# A lower bound for every wave function made of electron pairs in fixed orbitals: one C–C σ bond and one C–H σ bond of cyclobutanone with its C4–H9 bond stretched to 2.45 Å

Cyclobutanone (C₄H₆O, SMILES O=C1CCC1, with its heavy atoms numbered from the left), with its C4–H9 bond stretched from 1.09 to 2.45 Å. Bond lengths in Å: C3–C4 1.54. We keep 4 electrons in 4 localized RHF/6-31G* orbitals, and freeze the other 34. Filled in the mean field: 1 = σ(C3–C4), 2 = σ(C4–H9). Empty: 3 = σ*(C4–H9), 4 = σ*(C3–C4).

H = Σ h_pq E_pq + ½ Σ (pq|rs) (E_pq E_rs − δ_qr E_ps), where E_pq = a†_p↑ a_q↑ + a†_p↓ a_q↓. It is defined by these rounded integrals, in units of 5 millihartree, with h_pq = h_qp and (pq|rs) = (qp|rs) = (rs|pq). Any others are zero.
h11 = −402, h22 = −263, h33 = −260, h44 = −220, h12 = −4, h13 = −3, h14 = 21, h23 = −41, h24 = 8, h34 = 11
(11|11) = 139, (11|22) = 58, (11|33) = 76, (11|44) = 125, (22|22) = 83, (22|33) = 83, (22|44) = 57, (33|33) = 95, (33|44) = 75, (44|44) = 122
(12|12) = 3, (13|13) = 4, (14|14) = 30, (23|23) = 32, (24|24) = 2, (34|34) = 4
(11|12) = −2, (11|13) = −2, (11|14) = −2, (11|23) = 25, (11|24) = −6, (11|34) = 2, (22|12) = 3, (22|13) = 3, (22|14) = −10, (22|23) = −7, (22|24) = 1, (22|34) = −2, (33|12) = 3, (33|13) = 2, (33|14) = −17, (33|23) = 7, (44|12) = −2, (44|13) = −2, (44|14) = 1, (44|23) = 25, (44|24) = −5, (44|34) = 2
(12|13) = 3, (12|14) = −3, (12|23) = 1, (12|24) = −1, (12|34) = −3, (13|14) = −1, (13|24) = −2, (13|34) = −4, (14|23) = −9, (14|24) = −2, (14|34) = −1, (23|24) = −3, (23|34) = 2, (24|34) = 2

Proved bounds are rounded outwards, the gaps between them come from the printed numbers, and a number after “at most” is rounded up. Means, estimates and other approximate numbers below are rounded one at a time, so a list of them can miss its exact total in the last digit, and one that shows as zero may just be small.

Let E be the lowest energy of 4 electrons among states in which each of these orbitals is either empty or doubly occupied (seniority zero). They include perfect pairing, the antisymmetrized geminal power and pair coupled cluster in these orbitals, so a lower bound on E limits the expectation value of H in any of those wave functions.

## Pairs as hard-core bosons

Let b_p = a_p↓ a_p↑ and N_p = b_p†b_p, which is 0 or 1. The b of different orbitals commute, and b_p b_p† = 1 − N_p. On these states
H = Σ_p (2 h_pp + (pp|pp)) N_p + Σ_{p<q} (4 (pp|qq) − 2 K_pq) N_p N_q + Σ_{p<q} K_pq (b_p†b_q + b_q†b_p),
with K_pq = (pq|pq). Count departures from the mean-field state Φ by x_i = 1 − N_i for its filled orbitals and x_a = N_a for its empty ones. Then the first two sums are
D = −882 + 439 x1 + 217 x2 + 139 x3 + 346 x4 + 226 x1x2 − 296 x1x3 − 440 x1x4 − 268 x2x3 − 224 x2x4 + 292 x3x4

## A trial state

Moving a pair from i to a raises D by some Δ. If that were the only excitation, it would have the amplitude −t, with t = K/(Δ/2 + √(Δ²/4 + K²)), and would lower the energy by K t. These are the main ones.

| i → a | K | Δ | t | K t |
| --- | --- | --- | --- | --- |
| 1 → 3 | 4 | 282 | 0.014 | 0.06 |
| 1 → 4 | 30 | 345 | 0.0863 | 2.59 |
| 2 → 3 | 32 | 88 | 0.3252 | 10.41 |
| 2 → 4 | 2 | 339 | 0.006 | 0.01 |

Tuning the amplitudes numerically for the lowest energy gives
ψ = exp(−0.01 b3†b1 − 0.09 b4†b1 − 0.32 b3†b2) Φ.
Summing exactly over its 5 configurations gives ⟨x⟩ ≈ (0.008, 0.093, 0.093, 0.008). D has the mean −871.03 and the hops −23.98, both rounded up, so E ≤ −895.01.

## A nearly linear bound on D

The squares will need a positive multiple of each x, so first get rid of most of D's products. They are large, but they are nearly those of the square of the total charge. With y_i = −x_i and y_a = x_a, the sum Σ y is zero, so we may subtract (Σ λ_p y_p)(Σ y). That takes λ_p + λ_q from the coefficient of each y_p y_q, and λ_p from that of x_p, as x² = x. If every y_p y_q had the same coefficient, taking each λ to be half of it would remove them all. In general we tune the λ numerically for the best final bound, together with the bounds on the products that remain. That tuning allows the square of any combination of the b, or of the b†, and not only the simpler squares in the next section. Tuning the λ, with general squares and nothing rounded, reaches a lower bound of about −895.04 (computed, not proved). With
λ = (174, 52, 122, 172),
D = −882 + 265 x1 + 165 x2 + 17 x3 + 174 x4 − 94 x1x4 − 94 x2x3 − 2 x3x4
Drop the positive products. Bound each negative one by its own x, using x_p (1 − x_q) ≥ 0:
−94 x1x4 ≥ −94 x4, −94 x2x3 ≥ −94 x2, −2 x3x4 ≥ −2 x4
That leaves
D ≥ −882 + 265 x1 + 71 x2 + 17 x3 + 78 x4

## Squares that vanish to first order

To first order in its amplitudes, a state like ψ is annihilated by B_i = b_i† + Σ_a t_ia b_a† and by B_a = b_a + Σ_i t_ia b_i. Subtract Σ z_p B_p†B_p from H. That removes the hop between i and a exactly if t_ia = K_ia/(z_i + z_a). The squares of the B also contain z_p x_p + r_p (1 − x_p), where r_p = Σ_q z_q t_pq², which we round up, and the r are what lowers the bound. A hop c between two filled or two empty orbitals becomes a square when |c| (x_p + x_q) is added, so that is taken from the x too. The z should be as large as all this allows. Subtracting μ Σ y trades the filled orbitals' coefficients against the empty ones'. The numerically tuned value μ = −27 leaves room for
z = (236.1, 46.8, 46, 103.3)
B1 = b1† + (4/282.1) b3† + (30/339.4) b4†
B2 = b2† + (32/92.8) b3† + (2/150.1) b4†
B3 = b3 + (4/282.1) b1 + (32/92.8) b2
B4 = b4 + (30/339.4) b1 + (2/150.1) b2

The squares' cross terms also change the hops between two filled or two empty orbitals, to c = K_pq − Σ_s z_s t_ps t_qs. The table below adds up their unrounded sizes for each orbital, and rounds up. The c are about
2.65 for 1–2, 3.49 for 3–4

| orbital | coefficient of x, with μ | z | r | sizes of its leftover hops | what is left |
| --- | --- | --- | --- | --- | --- |
| 1 | 238 | 236.1 | 0.817 | 2.66 | 0.057 |
| 2 | 44 | 46.8 | 5.489 | 2.66 | 0.029 |
| 3 | 44 | 46 | 5.613 | 3.49 | 0.123 |
| 4 | 105 | 103.3 | 1.853 | 3.49 | 0.063 |

No leftover is negative. Hence E ≥ −882 − 0.817 − 5.489 − 5.613 − 1.853 = −895.772.

The lower bound is at most 0.77 below the upper bound. Evaluating each nonnegative part in ψ shows where that slack lies.

| part | slack |
| --- | --- |
| the squares for the filled orbitals | 0.04 |
| the squares for the empty orbitals | 0.05 |
| the squares for the leftover hops | 0.64 |
| the products that were dropped or bounded | 0.01 |
| the leftover terms in x, and rounding | 0.02 |
| rounding of the total and of the rows above | 0.01 |

## Putting the other hops to work

A hop K between two filled or two empty orbitals was paid for by the plain square of b_p + b_q or its adjoint, which doesn't vanish on ψ. Use the square of B_p + B_q instead. It pays for part of the main hops as well, and should win back up to about K Σ_s (t_ps + t_qs)².

| hop | K | estimated gain |
| --- | --- | --- |
| 1–2 | 3 | 0.42 |
| 3–4 | 4 | 0.56 |

Do this for 1–2 and 3–4. So subtract Σ Z_pq B_p†B_q, where the matrix Z has z on its diagonal and these K off it, and is positive definite. The amplitudes must now solve Σ_j Z_ij t_ja + Σ_b t_ib Z_ba = K_ia, and r_p = Σ t_pq Z_qs t_sp. With μ = −27, take
z = (238.5, 48.9, 48.9, 106.4)
B1 = b1† + 0.0093 b3† + 0.0868 b4†
B2 = b2† + 0.3268 b3† + 0.0028 b4†
B3 = b3 + 0.0093 b1 + 0.3268 b2
B4 = b4 + 0.0868 b1 + 0.0028 b2

The squares' cross terms also change the hops between two filled or two empty orbitals, to c = K_pq − Z_pq − Σ t_ps Z_su t_uq. The table below adds up their unrounded sizes for each orbital, and rounds up. The c are about
−0.29 for 1–2, −0.32 for 3–4

| orbital | coefficient of x, with μ | z | r | sizes of its leftover hops | what is left |
| --- | --- | --- | --- | --- | --- |
| 1 | 238 | 238.5 | 0.813 | 0.29 | 0.023 |
| 2 | 44 | 48.9 | 5.231 | 0.29 | 0.041 |
| 3 | 44 | 48.9 | 5.262 | 0.33 | 0.032 |
| 4 | 105 | 106.4 | 1.799 | 0.33 | 0.069 |

No leftover is negative. Rounding the amplitudes leaves hops between filled and empty orbitals whose sizes add up to at most 0.021. Hence E ≥ −882 − 0.813 − 5.231 − 5.262 − 1.799 − 0.021 = −895.126.

The lower bound is at most 0.12 below the upper bound. Evaluating each nonnegative part in ψ shows where that slack lies.

| part | slack |
| --- | --- |
| the squares for the filled orbitals | 0.01 |
| the squares for the empty orbitals | 0.01 |
| the squares for the leftover hops | 0.06 |
| the products that were dropped or bounded | 0.01 |
| the leftover terms in x, and rounding | 0.03 |

## Testing a natural-orbital functional

Piris's functional PNOF7 prescribes the means of x_p x_q and b_p†b_q directly, without a wave function. Pair the orbitals as 1–4 and 2–3, and let φ_p = √(⟨x_p⟩(1 − ⟨x_p⟩)). The two orbitals of a pair are excited together, with ⟨b_i†b_a⟩ = −φ_i. Orbitals of different pairs are excited independently, and yet have ⟨b_p†b_q⟩ = −φ_p φ_q. With ⟨x⟩ = 0.009 and 0.101 for the pairs, which is near its minimum, and 0 for any other orbital, its energy is about −895.70. That is below the bound, so no paired state has these means, and some part of the proof must be negative for them.

| part | value for PNOF7 |
| --- | --- |
| the squares for the filled orbitals | −0.36 |
| the squares for the empty orbitals | −0.37 |
| the squares for the leftover hops | 0.10 |
| the products that were dropped or bounded | 0.02 |
| the leftover terms in x, and rounding | 0.03 |
| rounding of the total and of the rows above | 0.01 |

## Is the true ground state paired?

Now allow any state, and let E′ be the lowest energy of all. Diagonalizing numerically gives E′ ≈ −896.989. That is below the lower bound on E, which suggests that the answer is no, but isn't a proof.

H is small enough to diagonalize numerically, so we use the ground state and its energy to choose a short trial state, allowing up to six configurations and 20 determinants in all. For an upper bound, mix these configurations, where |20↑↓⟩ means a†_1↑ a†_1↓ a†_3↑ a†_4↓ acting on the vacuum, and so on:
φ1 = |2200⟩
φ2 = |2020⟩
φ3 = |0202⟩
φ4 = |20↑↓⟩ − |20↓↑⟩
φ5 = |2↑↓0⟩ − |2↓↑0⟩
φ6 = |↑↑↓↓⟩ − 2|↑↓↑↓⟩ + |↑↓↓↑⟩ + |↓↑↑↓⟩ − 2|↓↑↓↑⟩ + |↓↓↑↑⟩
The determinant |2200⟩ has the energy −2·402 − 2·263 + 139 + 83 + 4·58 − 2·3 = −882. By the Slater–Condon rules, the lower triangle of ⟨φi|H + 882|φj⟩ is
φ1: 0
φ2: 32, 88
φ3: 30, 0, 345
φ4: −6, 32, 0, 368
φ5: −2, 26, 0, 2, 140
φ6: −54, −36, −36, 18, −42, 2874
Take ψ′ = 50 φ1 − 17 φ2 − 4 φ3 + 2 φ4 + 3 φ5 + φ6. Then ⟨ψ′|H + 882|ψ′⟩ = −40514 and ⟨ψ′|ψ′⟩ = 2843, so E′ ≤ −882 − 40514/2843 ≤ −896.25.

That is below the bound on E, so every paired wave function in these orbitals misses the true energy by at least 1.12.

## Result

So, rounding outwards, −895.13 ≤ E ≤ −895.01 is proved for this Hamiltonian. The window is 0.12 wide (about 0.60 millihartree), against the 13.01 by which the upper bound lies below the mean-field determinant. Diagonalizing in floating point gives E ≈ −895.02, which isn't part of the proof.